Two-electron density-matrix bounds for H₂BNHCHO with B–N at 1.7 Å, (8e, 8o)

The model geometry is planar Cs, with these bond lengths in Å: C–O 1.20; C–N 1.40; B–N 1.42; C–H1 1.11; N–H2 1.01; B–H3 1.20; B–H4 1.20. Angles: B–N–C 126°, O–C–N 126°, H2–N–C 114°, H1–C–N 112°, H3–B–N 120°, H4–B–N 117°. Dihedrals: B–N–C–O 0°, H3–B–N–C 0°. From there B–N is set to 1.7 Å, the pieces moving rigidly. H is the Coulomb Hamiltonian of 8 electrons in the 8 natural orbitals of a ¹A′ CASSCF/6-31G solution, with 11 inner orbitals (11 a′) kept full. This finite model is defined by its integrals in double precision, and its lower bounds say nothing about the continuum.

Orbitals (Cs labels; main atomic weights; outer means beyond the valence shells):
1 (a′): σ(C–N); N 2p 35%, C 2p 25%, N 2s 24%
2 (a′): σ(B–N); N 2p 56%, B 2p 24%
3 (a″): π(C–N, B–N); N 2p 73%, C 2p 18%
4 (a″): π(C–O); O 2p 66%, C 2p 23%
5 (a″): π*(C–O, C–N); C 2p 57%, O 2p 31%
6 (a′): σ*(B–N); B 2p 40%, N 2p 21%, B 2s 20%
7 (a″): partly outer N p
8 (a′): σ*(C–N); C 2p 30%, N 2p 30%, C 2s 23%

The determinant Φ with occupations |22220000⟩ lies at −194.0944 hartree. E is H's lowest singlet eigenvalue, in millihartree (mEh) from there, and −E will be called the correlation energy. How closely does each positivity condition bound E, and what does it forbid?

Energy bounds are rounded outwards (lower ones down, upper ones up). The gaps and percentages that follow come from the printed numbers, and are rounded down where marked ≥.

⟨H⟩ is linear in the one- and two-electron density matrices (the moments), so its minimum under conditions that every state obeys is a lower bound, here certified in interval arithmetic. The minimizing moments are called the optimum. With annihilators a, occupations n = a†a and their total N, ⟨B†B⟩ ≥ 0 for any linear combination B of monomials aa (D), a†a† (Q) or a†a (G). For aaa (T1) or a†aa (T2), the three-electron terms cancel in ⟨B†B + BB†⟩ ≥ 0. The moments are spin-invariant, and obey the sum rules ⟨X(N − 8)⟩ = ⟨XS_z⟩ = 0 for X = 1 or a†a. So the 8 electrons form 10 singlet and 18 triplet pairs, as do the 8 holes. The 580 distinct moments fill blocks of these sizes.
operators | A′ | A″
D, Q, spin 0 | 20 | 16
D, Q, spin 1 | 12 | 16
G, spin 0 | 32 | 32
G, spin 1 | 32 | 32
T1, spin 1/2 | 84 | 84
T1, spin 3/2 | 28 | 28
T2, spin 1/2 | 256 | 256
T2, spin 3/2 | 112 | 112

H couples Φ by V = 166 mEh to a function with occupations |22202000⟩ that lies Δ = 885 above it, so those two alone reach about Δ/2 − √(V² + Δ²/4) = −30. Full CI (900 ¹A′ functions) gives a state Ψ with the leading weights |22220000⟩ 0.927, |22202000⟩ 0.031, |20220200⟩ 0.0060, |21120110⟩ 0.0054, |02220002⟩ 0.0037, |12121001⟩ 0.0031 and occupations 1.979, 1.972, 1.971, 1.928, 0.078, 0.027, 0.023, 0.022. Ψ proves E ≤ −117.350 and is numerically exact, so a lower bound's gap to that is its own slack. Among cheaper upper bounds, CISD (81 functions) gives −110.4, CISDT (289 functions) gives −111.2 and CISDTQ (611 functions) gives −117.191.

In the ladder, Pauli caps each spin orbital at one electron. An eigenvalue is the least value of a condition's mean square over B with coefficients of norm 1, and the last column has those below −10⁻⁵ of the next two conditions, at each optimum.
conditions | E ≥ | gap | gap over −E | seconds | eigenvalues
D | −4240 | 4122.65 | 3513% | 0.1 | Q −3.0, G −12
D+Pauli | −3188 | 3070.65 | 2617% | 0.1 | Q −1.0, G −4.5
DQ | −762 | 644.65 | 549% | 0.1 | G −1.7, T1 −0.46
DG | −132.18 | 14.83 | 13% | 0.2 | Q −0.035, T1 −0.033
DQG | −126.48 | 9.13 | 7.8% | 0.2 | T1 −0.0070, T2 −0.014
DQG+T1 | −120.40 | 3.05 | 2.6% | 0.5 | T2 −0.0023
DQG+T2 | −117.735 | 0.385 | 0.33% | 3.6 | T1 −0.00007
DQG+T1+T2 | −117.723 | 0.373 | 0.32% | 4.2 | –

D alone lets orbital 4 [π(C–O)] hold 3.47 electrons, and Pauli closes 26% of the D gap.

The D+Pauli optimum violates Q, for example on orbital 4 [π(C–O)]. For B = a†₄↑a†₄↓, B†B = (1−n₄↑)(1−n₄↓) = 1 − n₄↑ − n₄↓ + n₄↑n₄↓ has the mean 0.034 in Ψ, but −0.759 in that optimum. In all, Q closes 79% of the D+Pauli gap. Imposing this inequality alone gives E ≥ −3063, or 5.2% of the gain from Q.

The DQ optimum violates G, for example on orbitals 5 [π*(C–O, C–N)] and 6 [σ*(B–N)]. For B = a†₅↑a₆↓, B†B = (1−n₅↑)n₆↓ = n₆↓ − n₅↑n₆↓ has the mean 0.013 in Ψ, but −0.117 in that optimum. In all, G closes 99% of the DQ gap. Imposing this inequality alone gains next to nothing. All of G on these 2 orbitals gains next to nothing.

The DG optimum violates Q, for example on orbitals 3 [π(C–N, B–N)], 4 [π(C–O)] and 5 [π*(C–O, C–N)]. Take B₁ = a†₅↑a†₅↓, B₂ = a†₄↑a†₄↓ and B₃ = a†₃↑a†₃↓.
rounded mean of | Ψ | DG
B₁†B₁ = (1−n₅↑)(1−n₅↓) = 1 − n₅↑ − n₅↓ + n₅↑n₅↓ | 0.956 | 0.950
B₂†B₂ = (1−n₄↑)(1−n₄↓) = 1 − n₄↑ − n₄↓ + n₄↑n₄↓ | 0.034 | 0.033
B₃†B₃ = (1−n₃↑)(1−n₃↓) = 1 − n₃↑ − n₃↓ + n₃↑n₃↓ | 0.006 | 0.005
B₁†B₂ = a₅↓a₅↑a†₄↑a†₄↓ = a†₄↑a†₄↓a₅↓a₅↑ | −0.174 | −0.185
B₁†B₃ = a₅↓a₅↑a†₃↑a†₃↓ = a†₃↑a†₃↓a₅↓a₅↑ | −0.034 | −0.078
B₂†B₃ = a₄↓a₄↑a†₃↑a†₃↓ = a†₃↑a†₃↓a₄↓a₄↑ | 0.006 | −0.002
For B = B₁ + 3B₂ + 3B₃, the last column gives ⟨B†B⟩ = 0.950 + 9×0.033 + 9×0.005 − 6×0.185 − 6×0.078 − 18×0.002 = −0.322, against 0.176 in Ψ. In all, Q closes 38% of the DG gap. Imposing this 3×3 block alone gives E ≥ −131.63, or 9.6% of the gain from Q. All of Q on these 3 orbitals gives E ≥ −130.95, or 22% of that gain.

The DQG optimum violates T1, for example on orbitals 1 [σ(C–N)], 2 [σ(B–N)], 4 [π(C–O)] and 6 [σ*(B–N)]. Take B₁ = a₆↑a₄↓a₁↑ and B₂ = a₆↑a₄↓a₂↑ (braces are anticommutators).
rounded mean of | Ψ | DQG
{B₁†, B₁} = n₁↑n₄↓n₆↑ + (1−n₁↑)(1−n₄↓)(1−n₆↑) = 1 − n₁↑ − n₄↓ − n₆↑ + n₁↑n₄↓ + n₁↑n₆↑ + n₄↓n₆↑ | 0.0113 | 0.0091
{B₂†, B₂} = n₂↑n₄↓n₆↑ + (1−n₂↑)(1−n₄↓)(1−n₆↑) | 0.0021 | 0.0006
{B₁†, B₂} = [n₄↓n₆↑ − (1−n₄↓)(1−n₆↑)]a†₁↑a₂↑ = −(1 − n₄↓ − n₆↑)a†₁↑a₂↑ | 0.0035 | 0.0042
In the last column the cross term's size exceeds the Cauchy–Schwarz limit √(0.0091×0.0006) = 0.0023. For B = B₁ − 2B₂, ⟨B†B + BB†⟩ = 0.0091 + 4×0.0006 − 4×0.0042 = −0.0053, against 0.0057 in Ψ. In all, T1 closes 67% of the DQG gap. Imposing this 2×2 block alone gains next to nothing. All of T1 on these 4 orbitals gives E ≥ −126.45, or 0.5% of the gain from T1.

The DQG optimum violates T2, for example on orbitals 1 [σ(C–N)], 2 [σ(B–N)], 5 [π*(C–O, C–N)] and 6 [σ*(B–N)]. Take B₁ = a†₅↑a₆↑a₁↑ and B₂ = a†₅↑a₆↑a₂↑.
rounded mean of | Ψ | DQG
{B₁†, B₁} = n₁↑(1−n₅↑)n₆↑ + (1−n₁↑)n₅↑(1−n₆↑) = n₅↑ − n₁↑n₅↑ + n₁↑n₆↑ − n₅↑n₆↑ | 0.0122 | 0.0092
{B₂†, B₂} = n₂↑(1−n₅↑)n₆↑ + (1−n₂↑)n₅↑(1−n₆↑) | 0.0024 | −0.0001
{B₁†, B₂} = [(1−n₅↑)n₆↑ − n₅↑(1−n₆↑)]a†₁↑a₂↑ = −(n₅↑ − n₆↑)a†₁↑a₂↑ | 0.0039 | 0.0038
The last column's −0.0001 for B₂ is already impossible, and the cross term makes it worse. For B = B₁ − 2B₂, ⟨B†B + BB†⟩ = 0.0092 − 4×0.0001 − 4×0.0038 = −0.0064, against 0.0062 in Ψ. In all, T2 closes 96% of the DQG gap. Imposing this 2×2 block alone gives E ≥ −126.46, or 0.2% of the gain from T2. All of T2 on these 4 orbitals gives E ≥ −126.43, or 0.6% of that gain.

T2 closes 88% of the DQG+T1 gap. Its eigenvalue −0.0023 at that optimum belongs to B = 0.40 n₄↓a₄↑ − 0.37 n₅↓a₄↑ − 0.36 n₅↑a₄↑ − 0.21 a†₃↓a₄↓a₄↑ + 0.21 a†₄↓a₅↓a₅↑ + …

The optima's moments, here and above, are uncertified. In this selection, n with no arrow counts both spins, and S is an orbital's spin.
rounded mean of | Ψ | DQG+T1+T2 | DQG+T1 | DQG | DQ
n₁ | 1.979 | 1.979 | 1.978 | 1.975 | 1.475
n₂ | 1.972 | 1.971 | 1.970 | 1.969 | 1.531
n₃ | 1.971 | 1.971 | 1.970 | 1.967 | 1.538
n₄ | 1.928 | 1.928 | 1.926 | 1.924 | 1.082
n₅ | 0.078 | 0.078 | 0.080 | 0.079 | 0.888
n₆ | 0.027 | 0.028 | 0.029 | 0.031 | 0.462
n₇ | 0.023 | 0.023 | 0.024 | 0.028 | 0.492
n₈ | 0.022 | 0.022 | 0.024 | 0.026 | 0.534
a†₅↑a†₅↓a₄↓a₄↑ | −0.174 | −0.174 | −0.175 | −0.179 | −0.067
a†₆↑a†₆↓a₂↓a₂↑ | −0.079 | −0.080 | −0.082 | −0.086 | −0.126
a†₈↑a†₈↓a₁↓a₁↑ | −0.063 | −0.063 | −0.064 | −0.072 | −0.117
S₂·S₆ | −0.006 | −0.006 | −0.006 | −0.007 | 0.012
S₃·S₇ | −0.006 | −0.006 | −0.006 | −0.007 | 0.006

So −117.723 ≤ E ≤ −117.350. CISD provably holds at least 110.4/126.48 ≥ 87.2% of the correlation energy by DQG, and 110.4/117.723 ≥ 93.7% by DQG+T1+T2.